Rydberg blockade on a 10-site patch of the maple-leaf lattice, at detuning Δ = 6

10 atoms sit on a triangular grid of spacing 1 (dots are empty):
   .   1   .
 .   2   3   .
   4   .   5
 6   7   8   9
   .  10   .
A radius of 1.9 blockades 22 pairs: 1–2, 1–3, 2–3, 2–4, 2–5, 2–7, 3–4, 3–5, 3–8, 4–6, 4–7, 4–8, 5–7, 5–8, 5–9, 6–7, 6–10, 7–8, 7–10, 8–9, 8–10, 9–10. No such pair may be doubly excited. In units of half the Rabi frequency, H = −Σ σˣᵢ − Δk on the allowed configurations, where k counts excited atoms and Δ = 6. Bound the lowest energy E₀.

Bounds, including those on Hψ/ψ, ⟨k⟩ and the cliques' levels, are rounded outwards (lower ones down, upper ones up). Widths come from the printed bounds.

Keeping the blockade only inside the cliques {1,2,3}, {4,6,7}, {5}, {8,9,10} enlarges the space, which can only lower the energy. Each clique is then a superatom whose drive grows as √size, with lowest level −(6 + √(36 + 4×3))/2 > −6.465 and −(6 + √(36 + 4×1))/2 > −6.163, so E₀ ≥ −3×6.465 − 6.163 = −25.558.

Off-diagonal elements are ≤ 0, so E₀ ≥ min Hψ/ψ for any ψ > 0 (Barta). The N(k) configurations with k excitations leave at most F(k) atoms free to be excited. Take ψ = 2.5ᵏ. Then Hψ/ψ (last column) is lowest for an excited set that leaves the most free:
k | N | such a set | its free atoms | F | −k/2.5 − 6k − 2.5F ≥
0 | 1 | {} | {1…10} | 10 | −25
1 | 10 | {1} | {4…10} | 7 | −23.9
2 | 23 | {1,4} | {5,9,10} | 3 | −20.3
3 | 13 | {1,4,5} | {10} | 1 | −21.7
4 | 1 | {1,4,5,10} | {} | 0 | −25.6
So this ψ gives E₀ ≥ −25.60. From above, ψ = 19ᵏ weights the rows by N×361ᵏ, mostly k = 3 (3.48%) and k = 4 (96.51%). The unrounded weights give ⟨k⟩ ≥ 3.964, so E₀ ≤ −(6 + 2/19)⟨k⟩ ≤ −24.20.

Now let ψ be any function of k. Barta gives E₀ ≥ −24.68 if every ratio r(k) = ψ(k+1)/ψ(k) has F(k)r(k) ≤ 24.68 − 6k − k/r(k−1). Rounding each down:
  r(0) = 24.68/10 → 2.468
  r(1) = (24.68 − 6 − 1/2.468)/7 → 2.61
  r(2) = (24.68 − 12 − 2/2.61)/3 → 3.971
  r(3) = (24.68 − 18 − 3/3.971)/1 → 5.924
and finally 24.68 − 24 − 4/5.924 ≈ 0.0048 ≥ 0. This is a tridiagonal eigenproblem with squared off-diagonals (k+1)F(k) = 10, 14, 9, 4. Rayleigh's upper bound replaces F(k) by its mean (k+1)N(k+1)/N(k), giving 10, 2²×23/10 ≈ 9.20, 3²×13/23 ≈ 5.09, 4²×1/13 ≈ 1.23.

Or each excited atom brings its own factor:
atoms | neighbours | factor | true occupation ≈
1 | 1: {2,3} | 5.51 | 0.97
6, 9 | 6: {4,7,10} | 0.45 | <0.0001
10 | 10: {6,7,8,9} | 5.51 | 0.97
2, 3 | 2: {1,3,4,5,7} | 0.45 | <0.0001
4, 5 | 4: {2,3,6,7,8} | 5.51 | 0.97
7, 8 | 7: {2,4,5,6,8,10} | 0.45 | <0.0001
Of the 48 configurations, none is worse than the first of these three:
  none excited, all free: −4×5.51 − 6×0.45 ≥ −24.740
  {1,4,5,10} excited, none free: −24 − 4/5.51 ≥ −24.726
  {2,6,8} excited, none free: −18 − 3/0.45 ≥ −24.667
So E₀ ≥ −24.740, against −25.60 with one factor.

Barta's and Rayleigh's bounds, each optimized separately, with parameters counted after symmetry and widths relative to the 0.649327 that driving provably gains below −24:
  ψ(k), from the two tridiagonal eigenvalues (4 parameters): [−24.6757, −24.2130], 71%
  a factor per excited atom (6 parameters): [−24.7257, −24.6493], 12%
  × a function of k (9 parameters): [−24.6508, −24.6493], 0.23%
  × a factor per free atom (14 parameters): [−24.649360, −24.649327], 0.0051%
  × pair factors at distance 2 in the blockade graph (23 parameters): [−24.649330, −24.649327], <0.001%
  eigenvector (all 48 configurations): [−24.649328, −24.649327]

Eigenvectors also give E₀ ≥ −23.6761 at Δ = 5.75 and −25.6246 at 6.25. By concavity in Δ, the ground state's ⟨k⟩ lies between 4(24.649327 − 23.6761) = 3.892908 and 4(25.6246 − 24.649327) = 3.901092. So a measurement finds the one maximum independent set with probability ≥ ⟨k⟩ − 3 ≥ 0.892908 (numerically 0.90).